Moment hierarchy for a compass–Γ-type model on the bond-decorated body-centred cubic lattice, K = (1, 1), Γ = 0.2

Spins 1/2 with Pauli matrices σ = (X, Y, Z) sit on the infinite body-centred cubic lattice with an extra site on every bond. Its 3D cell has five sites (A, B1 to B4), and B2(−1,0,0) is B2 shifted by (−1,0,0) cells. Each cell's eight bonds form two symmetry classes:
class 1, K₁ = 1: x-bonds A–B1, A–B2, A–B3, A–B4 (making four-arm stars)
class 2, K₂ = 1: y-bonds A–B2(−1,0,0), A–B3(0,0,−1); z-bonds A–B1(1,1,1), A–B4(0,−1,0) (making four-arm stars)
H = Σ K σᵞᵢσᵞⱼ + Γ Σ (σᵅᵢσᵝⱼ + σᵝᵢσᵅⱼ) counts each bond once, with Γ = 0.2. Here γ is the bond's own axis, and α and β are the other two. Bound the ground-state energy per site, e.

Bounds and proved ranges are rounded outwards (lower ends down, upper ends up), and a tiny safety margin can shift even round values. Gaps and percentages come from the printed numbers.

Let k₁, k₂ be the means of ⟨σᵞσᵞ⟩ over each class and g₁, g₂ those of ⟨σᵅσᵝ + σᵝσᵅ⟩ over each class. Then e = 0.8 k₁ + 0.8 k₂ + 0.16 g₁ + 0.16 g₂. A symmetry that permutes the bonds' axes permutes X, Y and Z with them, by a rotation that includes time reversal if the permutation is odd. One bond is diagonal in Bell states, with levels −1, −1, 0.6, 1.4. Term by term, e ≥ −(8/5) × 1 = −1.6000.

Any state bounds e from above. These repeat a unit along the given cell vectors, perhaps with commuting or disjoint gates on top, so that interval arithmetic can evaluate them on the infinite lattice.
optimized unit | repeated by | e ≤
five unentangled spins | (1,0,0) (0,1,0) (0,0,1) | −0.8466
five spins with 8 commuting gates exp(−iθSᶻSᶻ), one a bond, in local axes | (1,0,0) (0,1,0) (0,0,1) | −0.9035
one 15-site cluster | (1,1,−1) (1,0,1) (0,1,1) | −0.8810
one 15-site cluster joined by three 4-site gates | (1,1,−1) (1,0,1) (0,1,1) | −0.9069

The matrix ⟨P†Q⟩ over any list of operators is positive semidefinite in every state. A ground state averaged over symmetries keeps its energy, so entries can be equated under translations and 8 point operations, and many vanish or coincide by spin symmetries and time reversal. Optimizing over the remaining entries, or moments, is a semidefinite program, whose dual certificate is verified in interval arithmetic. Lists are centred on A and B1, with 1 included, and reach is the sum of an operator's sites' distances from the centre, in bonds. For example, with A, B1, B2(−1,0,0), B4(0,−1,0) as sites 0 to 3, the matrix's real part includes
P \ Q | X₀ | X₁ | Y₃ | iZ₀Y₂ | iZ₀Z₁
X₀ | 1 | k₁ | ⟨X₀Y₃⟩ | k₂ | ⟨Y₀Z₁⟩
X₁ | k₁ | 1 | ⟨X₁Y₃⟩ | 0 | ⟨Z₀Y₁⟩
Y₃ | ⟨X₀Y₃⟩ | ⟨X₁Y₃⟩ | 1 | 0 | 0
iZ₀Y₂ | k₂ | 0 | 0 | 1 | ⟨Z₁Y₂⟩
iZ₀Z₁ | ⟨Y₀Z₁⟩ | ⟨Z₀Y₁⟩ | 0 | ⟨Z₁Y₂⟩ | 1

rung | operators added (how many at each centre) | moments | e ≥ | relative gap to −0.9069 | uncertified k₁, k₂, g₁, g₂ | seconds
1 | X, Y, Z to reach 1 (27+9); H's own bond strings to reach 1 (24+6) | 28 | −1.0493 | 16% | −0.81, −0.39, −0.12, −0.48 | <0.1
2 | X, Y, Z to reach 2 (51+51) | 149 | −1.0493 | 16% | −0.81, −0.39, −0.12, −0.48 | <0.1
3 | other Pauli strings on bonds to reach 1 (48+12) | 149 | −0.9850 | 8.6% | −0.72, −0.39, −0.22, −0.41 | <0.1
4 | products of spins two steps apart to reach 2 (324+135) | 1301 | −0.9386 | 3.5% | −0.76, −0.31, −0.18, −0.37 | 1
5 | H's own bond strings to reach 3 (48+48); other Pauli strings on bonds to reach 3 (96+96); three-spin products to reach 3 (972+405) | 3979 | −0.9295 | 2.5% | −0.76, −0.30, −0.17, −0.34 | 22
Three-spin products live on connected triples.

Starting from rung 4's −0.9386, each group of operators is either dropped or extended by one shell, and the extensions' gains were used to choose rung 5:
operators | e ≥ if dropped | next reach (how many) | moments | e ≥ if extended
X, Y, Z | −0.9386 | 3 (219+93) | 1576 | −0.9359
H's own bond strings | −0.9386 | 3 (48+48) | 2459 | −0.9386
other Pauli strings on bonds | −0.9386 | 3 (96+96) | 2821 | −0.9374
products of spins two steps apart | −0.9850 | not run | – | –
three-spin products | absent | 2 (756+27) | 1301 | −0.9323
Dropping products of spins two steps apart costs most, 0.0464 or 146% of that rung's gap. Of the extensions that were run, that of three-spin products gains most, 0.0063 or 20% of that rung's gap. Adding other Pauli strings on bonds gained 0.0643 at first, but none of that is lost by dropping them now.

Rung 5 raises the −1.6000 found by hand to −0.9295, with a separate certificate that isn't printed. So −0.9295 ≤ e ≤ −0.9069, which is 0.0603 to 0.0829 below the unentangled state's −0.8466. Diagonalizing 10 sites with periods (1,1,0) (1,0,1) (0,1,1) gives an uncertified −0.9141. Minimizing and maximizing a mean under rung 4 and e ≤ −0.9069 bounds it too.
symmetry-averaged mean | rung 5, uncertified | best trial state | proved range
k₁ | −0.759 | −0.837 | −0.939 to −0.478
k₂ | −0.301 | −0.218 | −0.504 to −0.127
g₁ | −0.166 | −0.085 | not run
g₂ | −0.344 | −0.310 | −0.613 to −0.037

At other values of Γ, rung 4 and a state with commuting gates, its repeating unit and angles chosen afresh for each row, give these bounds, beside the rung's uncertified means:
Γ | e ≥ | e ≤ | relative gap | k₁ | k₂ | g₁ | g₂
−0.4 | −1.0389 | −0.9786 | 6.2% | −0.66 | −0.33 | 0.27 | 0.51
−0.2 | −0.9352 | −0.8993 | 4.0% | −0.78 | −0.29 | 0.14 | 0.35
0 | −0.8948 | −0.8777 | 1.9% | −0.86 | −0.25 | 0.00 | 0.00
0.4 | −1.0555 | −1.0183 | 3.7% | −0.61 | −0.36 | −0.35 | −0.52
0.6 | −1.2116 | −1.1937 | 1.5% | −0.50 | −0.37 | −0.48 | −0.59
1 | −1.6001 | −1.5999 | 0.013% | −0.33 | −0.33 | −0.67 | −0.67